Weighted clusters for a compass-type model on a bond-depleted body-centred cubic lattice, K = (−1, −0.5)

Spins 1/2 with Pauli matrices σ = (X, Y, Z) sit on an infinite body-centred cubic lattice with 1/3 of its bonds removed. Its 3D cell has three sites (A, B1, B2), and B1(−1,0,0) is B1 shifted by (−1,0,0) cells. Each cell's eight bonds form two symmetry classes:
class 1, K₁ = −1: x-bonds A–B1, A–B1(−1,0,0), A–B1(0,1,0); y-bonds A–B2, A–B2(1,0,0), A–B2(0,−1,0) (making sheets)
class 2, K₂ = −0.5: z-bonds B1–B1(0,0,1), B2–B2(0,0,1) (making chains)
H = Σ K σᵞᵢσᵞⱼ counts each bond once. Here γ is the bond's own axis. Bound the ground-state energy per site, e.

Bounds are rounded outwards (lower ones down, upper ones up). Gaps and percentages come from the printed numbers.

Let k₁, k₂ be the means of ⟨σᵞσᵞ⟩ over each class. Then e = −2k₁ − (1/3)k₂. A symmetry that permutes the bonds' axes permutes X, Y and Z with them, by a rotation that includes time reversal if the permutation is odd. A site's half of its bonds splits by axis into anticommuting sums, with norms (1.5, 1.5) at A and (1.5, 0.5) at B1. Their squares add, so e ≥ −(1/3)√(1.5² + 1.5²) − (2/3)√(1.5² + 0.5²) ≥ −1.7612.

Any state bounds e from above. These repeat a unit along the given cell vectors, perhaps with commuting or disjoint gates on top, so that interval arithmetic can evaluate them on the infinite lattice.
optimized unit | repeated by | e ≤
three unentangled spins | (1,0,0) (0,1,0) (0,0,1) | −1.4142
three spins with 8 commuting gates exp(−iθSᶻSᶻ), one a bond, in local axes | (1,0,0) (0,1,0) (0,0,1) | −1.4335
one 12-site cluster | (1,1,−2) (1,0,1) (0,1,1) | −1.4142
one 12-site cluster joined by two 4-site and one 3-site gate | (1,1,−2) (1,0,1) (0,1,1) | −1.4191

For Anderson's cluster bound, spread one cell's total couplings, −6 for k₁ and −1 for k₂, over the matching terms in a cluster, to make an operator W. Averaged over its symmetry copies, ⟨W⟩ = 3e in the ground state, so e ≥ λ/3 for its lowest eigenvalue λ. The weights can be tuned, and other terms added with weights that cancel over equivalent places, since neither changes that average. These are six of 50 clusters tried with tuned weights, each the best trade-off of bound and simplicity in its size range, except V, picked as a weaker contrast:
I, a class-1 square with one of its 14 neighbours: A, B1, A(1,0,0), B2(1,0,0), B1(0,0,−1)
II, a hexagon with one of its 20 neighbours: A, B1, B1(0,0,1), A(0,0,1), B1(−1,0,1), B1(−1,0,0), B2(0,−1,1)
III, a hexagon with three of its 20 neighbours: A, B1, B1(0,0,1), A(0,0,1), B1(−1,0,1), B1(−1,0,0), B1(0,1,0), B1(0,1,1), B2(0,−1,1)
IV, a class-1 square with seven of its 14 neighbours: A, B1, A(1,0,0), B2(1,0,0), B1(0,0,−1), B2(1,0,1), A(0,−1,0), B2(0,−1,0), B2(1,−1,0), B1(0,1,0), B1(1,1,0)
V, a class-2 bond with six of its eight neighbours and three further sites: B1, B1(0,0,1), A(0,0,1), A(1,0,1), A(0,−1,1), A, A(1,0,0), A(0,−1,0), B2(0,0,1), B2(2,0,1), B2(0,−2,1)
VI, a hexagon with seven of its 20 neighbours: A, B1, B1(0,0,1), A(0,0,1), B1(−1,0,1), B1(−1,0,0), B2(0,−1,1), B2(0,−1,0), B1(0,1,1), A(0,−1,1), A(−1,−1,1), A(0,−1,0), A(−1,−1,0)

The table has certified lower bounds on e, with the number of free weights in brackets. The gap is from a row's best bound to the best trial state's energy, relative to that energy's magnitude, 1.4335.
cluster | sites | bonds by class | equal weights | tuned weights | added pair terms | added four-site terms | gap | seconds
I | 5 | 4+1 | −1.6214 | −1.5907 (1) | −1.5907 (6) | −1.5907 (12) | 11% | 0.1
II | 7 | 5+2 | −1.7325 | −1.5378 (2) | −1.5378 (15) | −1.5378 (23) | 7.3% | 0.2
III | 9 | 7+3 | −1.7942 | −1.5132 (5) | −1.5132 (44) | not run | 5.6% | 0.7
IV | 11 | 11+2 | −1.5489 | −1.4972 (6) | −1.4728 (66) | not run | 2.7% | 12
V | 11 | 9+1 | −1.6606 | −1.5369 (2) | −1.4949 (17) | not run | 4.3% | 2
VI | 13 | 15+3 | −1.5419 | −1.4816 (9) | not run | not run | 3.4% | 13
On IV, tuned weights close 45% of the gap from −1.5489 and added pair terms 21%.

Number the sites of VI from 1 to 13. Each row's terms share its weight evenly.
for | terms | equal weight | mean in a ground state of that W | tuned weight
k₁ | 1–2, 1–6 | −0.8 | 0.872 | −0.83
k₁ | 1–8 | −0.4 | 0.422 | −0.83
k₁ | 2–12, 6–13 | −0.8 | 0.754 | −0.53
k₁ | 3–4, 4–5 | −0.8 | 0.915 | −0.89
k₁ | 3–10, 5–11 | −0.8 | 0.754 | −0.53
k₁ | 4–7 | −0.4 | 0.302 | −1.01
k₁ | 4–9 | −0.4 | 0.951 | −0.13
k₁ | 7–10, 7–11 | −0.8 | 0.623 | −0.63
k₁ | 8–12, 8–13 | −0.8 | 0.623 | −0.62
k₂ | 2–3, 5–6 | −2/3 | 0.266 | −0.52
k₂ | 7–8 | −1/3 | 0.438 | −0.48
Equal weights let k₁ be 0.302 on 4–7 but 0.951 on the equivalent 4–9. Tuning gives these two terms the weights −1.0 and −0.13, and both means become 0.684 in a mixture of the tuned W's lowest states. With these rounded weights, interval Cholesky factorization proves W ≥ −4.4448, so e ≥ −1.4816.

The best lower bound is the table's entry for IV with added pair terms, whose certificate isn't printed. So −1.4728 ≤ e ≤ −1.4335, which is 0.0193 to 0.0586 below the unentangled state's −1.4142. Diagonalizing 12 sites with periods (1,1,−2) (1,0,1) (0,1,1) gives an uncertified −1.4546.
uncertified mean | optimum of cluster IV | best trial state | difference × coefficient in e
k₁ | 0.6772 | 0.6977 | −0.0410
k₂ | 0.3552 | 0.1147 | 0.0802
The last column adds up to 0.0392, which differs from cluster IV's gap of 0.0393 owing to rounding.

Retuning cluster IV, without added terms, at other values of K₂ gives these bounds, beside its uncertified means:
K₂ | e ≥ | k₁ | k₂
−1.1 | −1.7157 | 0.63 | 0.62
−0.9 | −1.6354 | 0.64 | 0.58
−0.7 | −1.5617 | 0.66 | 0.52
−0.3 | −1.4468 | 0.69 | 0.31
−0.1 | −1.4181 | 0.71 | 0.11
0.3 | −1.4468 | 0.69 | −0.31
Used as a trial state at another K₂, the original ground state has energy e + ((2/3)k₂)(K₂ + 0.5), which can't be below that row's bound. Since e ≤ −1.4335, K₂ = −0.1 gives k₂ ≥ (−1.4181 + 1.4335)/(4/15) ≥ 0.057 and K₂ = −1.1 gives k₂ ≤ (−1.7157 + 1.4335)/(−0.4) ≤ 0.706.